16 particles with the inverse-cube repulsion 1/r³ in a periodic 2D cell

16 identical classical particles lie in a periodic cell of area 16, which is a 1 : √3 rectangle. They and their images interact by v(r) = 1/r³. Enclose e₀, the least value of the energy per particle e.

Bounds, including those on the frustration, are rounded outwards (lower ones down, upper ones up). Gaps come from the printed bounds.

The edges are 3.039, 5.264, and the wave exp(2πik·x) with indices (n₁ n₂) has k² = q/27.713, where q = 3n₁² + n₂². Take Ewald's split v = s + w with s = ∫ exp(−τr²) τ^(1/2) dτ/Γ(3/2) over τ > π, and let a hat denote the Fourier transform. Then e = b + ½ Σ s(r) + ½ Σ m ŵ(k). The first sum is over a particle's partners and images, averaged over particles, and the second over k ≠ 0, with m = |Σ exp(2πik·x)|²/256. The constant is b = [ŵ(0) − w(0)]/2 = 4.1888. Both sums are nonnegative, so e₀ ≥ 4.188.

A Bravais lattice fits if its reciprocal basis has integer indices with determinant ±16. The best found are:
basis | q | first three r (partners) | ½ Σ s | ½ Σ m ŵ | e, at most
(2 −4) (3 2) | 28, 31 | 1.005 (2), 1.058 (2), 1.186 (2) | 0.173 | 0.112 | 4.474
(1 5) (3 −1) | 28, 28 | 1.005 (4), 1.316 (2), 1.52 (2) | 0.195 | 0.123 | 4.507
(2 3) (2 −5) | 21, 37 | 0.871 (2), 1.155 (2), 1.37 (2) | 0.3172 | 0.1822 | 4.689
(1 4) (3 −4) | 19, 43 | 0.828 (2), 1.246 (2), 1.316 (2) | 0.422 | 0.230 | 4.841
None of 304 numerical descents beats the first.

Following Delsarte and Yudin, move a function g(x) = Σ g_k cos(2πk·x)/16 from the first sum to the second. Both stay nonnegative if g lies below s summed over images and g_k ≥ −ŵ(k), and the bound rises by [g₀ − g(0)]/2. Linear programs find g, and Taylor bounds on boxes prove the inequality. Gaps are relative to the 0.285 between b and the upper bound. Unused waves have g_k = 0, so their ½ Σ m ŵ is dropped, which is listed for the best trial on the same scale. The relaxed (dual) optimum can give an unused wave an impossible m ≤ −0.002, and the first with k² < 5.5 is named.
q up to | waves | lower bound | gap | dropped | violated | seconds
9 | 16 | 4.251 | 78% | 39% | m(1 3) = −0.54 | 0.3
16 | 32 | 4.320 | 54% | 39% | m(1 4) = −0.26 | 0.2
31 | 60 | 4.399 | 26% | 4.7% | m(3 4) = −0.24 | 0.2
61 | 110 | 4.455 | 6.7% | under 0.1% | m(3 6) = −0.31 | 0.2
93 | 172 | 4.460 | 4.9% | under 0.1% | m(4 7) = −0.084 | 0.9
139 | 250 | 4.460 | 4.9% | under 0.1% | m(1 12) = −0.11 | 1.2
So 4.460 ≤ e₀ ≤ 4.474.

Some waves of the best certificate, with m averaged over those related by symmetry (uncertified; 0 means zero within the solvers' tolerance):
indices | number | q | k | ŵ | ŵ + g_k | m, relaxed | m, trial
(0 1) | 2 | 1 | 0.190 | 6.47 | 7.19 | 0 | 0
(1 0) | 2 | 3 | 0.329 | 3.62 | 4.14 | 0 | 0
(0 2) | 2 | 4 | 0.380 | 2.87 | 3.29 | 0 | 0
(2 1) | 4 | 13 | 0.685 | 0.553 | 0.538 | 0 | 0
(0 4) | 2 | 16 | 0.760 | 0.344 | 0.260 | 0 | 0
(2 2) | 4 | 16 | 0.760 | 0.344 | 0.268 | 0 | 0
(1 4) | 4 | 19 | 0.828 | 0.218 | 0.138 | 0 | 0
(2 3) | 4 | 21 | 0.871 | 0.162 | 0.0680 | 0 | 0
(0 5) | 2 | 25 | 0.950 | 0.0908 | 0 | 0.045 | 0
(3 0) | 2 | 27 | 0.987 | 0.0684 | 0 | 0.057 | 0
(1 5) | 4 | 28 | 1.005 | 0.0594 | 0 | 0.19 | 0
(2 4) | 4 | 28 | 1.005 | 0.0594 | 0 | 0.094 | 0.50
(3 1) | 4 | 28 | 1.005 | 0.0594 | 0 | 0.16 | 0
(3 2) | 4 | 31 | 1.058 | 0.0391 | 0 | 0.20 | 0.50
(0 6) | 2 | 36 | 1.140 | 0.0198 | 0 | 0.48 | 0
(3 3) | 4 | 36 | 1.140 | 0.0198 | 0 | 0.34 | 0
(2 5) | 4 | 37 | 1.155 | 0.0173 | 0 | 0.27 | 0
(1 6) | 4 | 39 | 1.186 | 0.0132 | 0.0017 | 0 | 0.50
(3 4) | 4 | 43 | 1.246 | 0.00776 | 0.0029 | 0 | 0
(2 6) | 4 | 48 | 1.316 | 0.00403 | 0.0056 | 0 | 0
Over all waves, and from unrounded values, the trial's ½ Σ (ŵ + g_k) m is 24% of the gap, with 13% from (1 6), and its pairs' s − g is the rest.

The infinite triangular crystal has e = 4.4464. This cell provably frustrates it, by between 0.013 and 0.028 per particle.